Young-diagram inequalities for an SU(3) strip with four sites and one heptagon per cell

For each n ∈ ℤ, the sites aₙ, bₙ, cₙ and dₙ have three states (colours), P swaps two sites, and

H = Σₙ [3 [P(aₙ, dₙ) + P(bₙ, aₙ₊₁)] + 4 [P(aₙ, aₙ₊₁) + P(cₙ, bₙ₊₁) + P(dₙ, cₙ₊₁)]].

Bound the ground-state energy per cell, e, in exact rationals.

Bounds are rounded outwards (lower ones down, upper ones up), but values after ≈ are rounded to the nearest. The gap and percentages come from the printed bounds.

Averaged over n, let x = ⟨P(aₙ, dₙ) + P(bₙ, aₙ₊₁)⟩/2, y = ⟨P(aₙ, aₙ₊₁)⟩ and z = ⟨P(cₙ, bₙ₊₁) + P(dₙ, cₙ₊₁)⟩/2, so that e = 6x + 4y + 8z. A block here is two groups of sites, with one coupling inside each and one between them. The sum P(A) of all swaps in a group equals Σ(column − row) over the boxes of its Young diagram, which has at most three rows and is written by row lengths. The swaps across are P(A; B) = P(A ∪ B) − P(A) − P(B), and α⊗β → γ gives the diagrams of A, B and A ∪ B. A block's lowest level, averaged over its images under the lattice's symmetries, is a linear inequality on the means, and a linear program combines these.

Single bonds give x ≥ −1, y ≥ −1 and z ≥ −1, so e ≥ −6 − 4 − 8 = −18. Such blocks of three gain nothing in x, y and z alone.

Blocks of four sites:
- P(a₁, b₁, d₂; a₂) is least for [21]⊗[1] → [211], at −2 − 0 = −2, so 2x + y ≥ −2 (the last optimum had −3).
- P(a₁, b₁, a₃; a₂) is least for [21]⊗[1] → [211], at −2 − 0 = −2, so x + 2y ≥ −2 (was −3).
Then e = (8/3)(2x + y) + (2/3)(x + 2y) + 8z ≥ −16/3 − 4/3 − 8 = −44/3 ≈ −14.6667. An optimal point is x = −2/3, y = −2/3, z = −1.

Blocks of five sites:
- P(a₁, b₁, d₂, a₃; a₂) is least for [22]⊗[1] → [221], at −2 − 0 = −2, tied with [31]⊗[1] → [311], so x + y ≥ −1 (was −4/3).
Then e = 2(x + y) + 2(2x + y) + 8z ≥ −2 − 4 − 8 = −14. An optimal point is x = −1, y = 0, z = −1. Such blocks of six gain nothing in x, y and z alone.

All two-group blocks of up to six among nine consecutive sites (ordered a₁, b₁, c₁, d₁, a₂, …), with 20 unknowns, stay at −14.

From above, take products of antisymmetrized blocks. A swap is −1 inside one, and between blocks its mean is the chance of equal colours. Periods of 1, 2 and 3 cells were searched.
- Single sites, repeated every two cells: give colour 1 to a₁, b₁, c₁, colour 2 to d₁, a₂, b₂ and colour 3 to c₂, d₂. Then x = 0, y = 0 and z = 0, so e ≤ 0.
- Pairs, repeated every two cells: antisymmetrize b₁a₂ in colours {1, 2}, c₁b₂ in colours {1, 2} and d₁c₂ in colours {1, 2}; give colour 3 to a₁, d₂. Then x = (3×0 − 1)/4 = −1/4, y = 0 and z = (−2×1 + 1/2 + 0)/4 = −3/8, so e ≤ −9/2 = −4.5.
- Up to three sites, repeated every three cells: antisymmetrize a₁a₂a₃ in a singlet, d₁c₂b₃ in a singlet, d₂c₃b₄ in a singlet and d₃c₄b₅ in a singlet. Then x = 1/3, y = (−2×1 + 1/3)/3 = −5/9 and z = −1, so e ≤ −74/9 ≈ −8.2222.

Numerically, weighted clusters of 9 sites certify e ≥ −13.589 (0.4 s for the best cluster tried), and a matrix-product state of bond dimension 32 certifies e ≤ −9.281 (4 s). The gap between the rational bounds −14 and −74/9 is 5.78, about 38% of the best upper bound's depth below the infinite-temperature energy of 6.

The matrix-product state has x = −0.234, y = −0.263 and z = −0.853 (uncertified).

With coupling J on the y and z bonds, e = 6x + Jy + 2Jz. The inequalities above give:

J | optimal x, y, z | e ≥
0 to 6 | −1, 0, −1 | −6 − 2J
6 to 12 | 0, −1, −1 | −3J